Quenched free energy of a disordered three-state Potts ladder

Each site of an infinite two-leg ladder has one of three colours. A step adds a rung, with weight u if its colours agree or v if not, times x for each leg along which the colour repeats. Steps are independently of type A with x = 3 or B with x = 6, with probabilities 2/3 and 1/3, and u = 1 and v = 2 throughout. Bound γ = lim ⟨ln Z⟩/N = −βf per step.

Bounds are rounded outwards (lower ones down, upper ones up), as are the least and greatest ratios below. Gaps come from the printed numbers.

The state is the last rung, alike or unlike. From the old state (row) to the new (column), the transfer matrices are A = [11 28; 7 36] and B = [38 52; 13 102].

By Jensen, averaging Z itself bounds γ from above: (2/3)A + (1/3)B = [20 36; 9 58] has the characteristic polynomial λ² − 78λ + 836 and top eigenvalue 39 + √685 ≈ 65.1725, so γ ≤ 4.1771. Multiplying each type's matrix by some c > 0 only adds ⟨ln c⟩ to γ, but can improve this annealed bound (Morita). Annealing shifts the types' frequencies to 0.432 and 0.568, and c = (5, 2) counters that. It gives [62 128; 32 188], with eigenvalue 125 + √8065 ≈ 214.8053, and subtracting (2/3) ln 5 + (1/3) ln 2 leaves γ ≤ 4.0658. Such weights on runs of 2, 3 and 4 steps give 4.0654508, 4.0654508 and 4.0654508. From below, ln Z is convex in the entries' logarithms, so each entry may be replaced by its geometric mean: [16.629 34.417; 8.6043 50.941] has eigenvalue 58.0844, and γ ≥ 4.0618.

End the product of matrices with the column e = (3, 4), which doesn't change γ. A step M after the k steps W multiplies Z by a weighted mean of the ratios of WMe's components to We's, whatever came earlier. So the mean logarithms of the least and greatest ratio bound γ.
k = 0: Ae = (145, 165): 165/4 to 145/3; Be = (322, 447): 322/3 to 447/4. So (2/3) ln(165/4) + (1/3) ln(322/3) ≤ γ ≤ (2/3) ln(145/3) + (1/3) ln(447/4), or 4.038 ≤ γ ≤ 4.158.
k = 1: AAe = (6215, 6955): 1391/33 to 1243/29; ABe = (16058, 18346): 110.744 to 111.188; BAe = (14090, 18715): 41.868 to 43.758; BBe = (35480, 49780): 110.186 to 111.365. The unrounded ratios give (4/9) ln(1391/33) + (2/9) ln(16058/145) + (2/9) ln(18715/447) + (1/9) ln(17740/161) ≤ γ ≤ (4/9) ln(1243/29) + (2/9) ln(18346/165) + (2/9) ln(7045/161) + (1/9) ln(49780/447), or 4.061 ≤ γ ≤ 4.081.
k = 2: AAAe = (263105, 293885): 42.255 to 42.334; AABe = (690326, 772862): 111.074 to 111.124; ABAe = (679010, 772370): 42.100 to 42.285; ABBe = (1784120, 2040440): 111.104 to 111.220; BAAe = (597830, 790205): 42.223 to 42.430; BABe = (1564196, 2080046): 111.014 to 111.144; BBAe = (1508600, 2092100): 42.026 to 42.520; BBBe = (3936800, 5538800): 110.958 to 111.266. The unrounded ratios give 4.0647 ≤ γ ≤ 4.0679.
k = 3: AAAAe = (11122935, 12421595): 42.266 to 42.276; AAABe = (29233722, 32655314): 111.110 to 111.116; AABAe = (29095470, 32558390): 42.127 to 42.148; AABBe = (76757640, 85944680): 111.190 to 111.204; ABAAe = (28701870, 32632190): 42.249 to 42.271; ABABe = (75447444, 85831028): 111.113 to 111.127; ABBAe = (75173400, 85875800): 42.086 to 42.135; ABBBe = (198391200, 226954400): 111.198 to 111.229; BAAAe = (25280010, 33396635): 42.263 to 42.287; BAABe = (66421212, 87806162): 111.103 to 111.119; BABAe = (65965620, 87608870): 42.118 to 42.173; BABBe = (173899440, 231318440): 111.174 to 111.209; BBAAe = (63808200, 88372700): 42.241 to 42.297; BBABe = (167601840, 232499240): 111.097 to 111.132; BBBAe = (166116000, 233006000): 42.067 to 42.196; BBBBe = (437616000, 616136000): 111.160 to 111.240. The unrounded ratios give 4.06534 ≤ γ ≤ 4.06585.

Gaps are relative to the plain annealed bound's excess over the last row's midpoint, 0.112.
k | sequences | γ ≥ | γ ≤ | gap | time
3 | 16 | 4.06534 | 4.06585 | 0.46% | <0.01 s
4 | 32 | 4.065433 | 4.065515 | 0.073% | <0.01 s
5 | 64 | 4.065447 | 4.065461 | 0.013% | <0.01 s
6 | 128 | 4.0654502 | 4.0654525 | 0.0021% | <0.01 s
7 | 256 | 4.06545068 | 4.06545103 | 0.00031% | <0.01 s

The periodic chain ABA grows at 4.0650 per step, below γ. Long pure stretches, with eigenvalues (47 + √1409)/2 and 70 + 10√17, give 4.0666, above γ.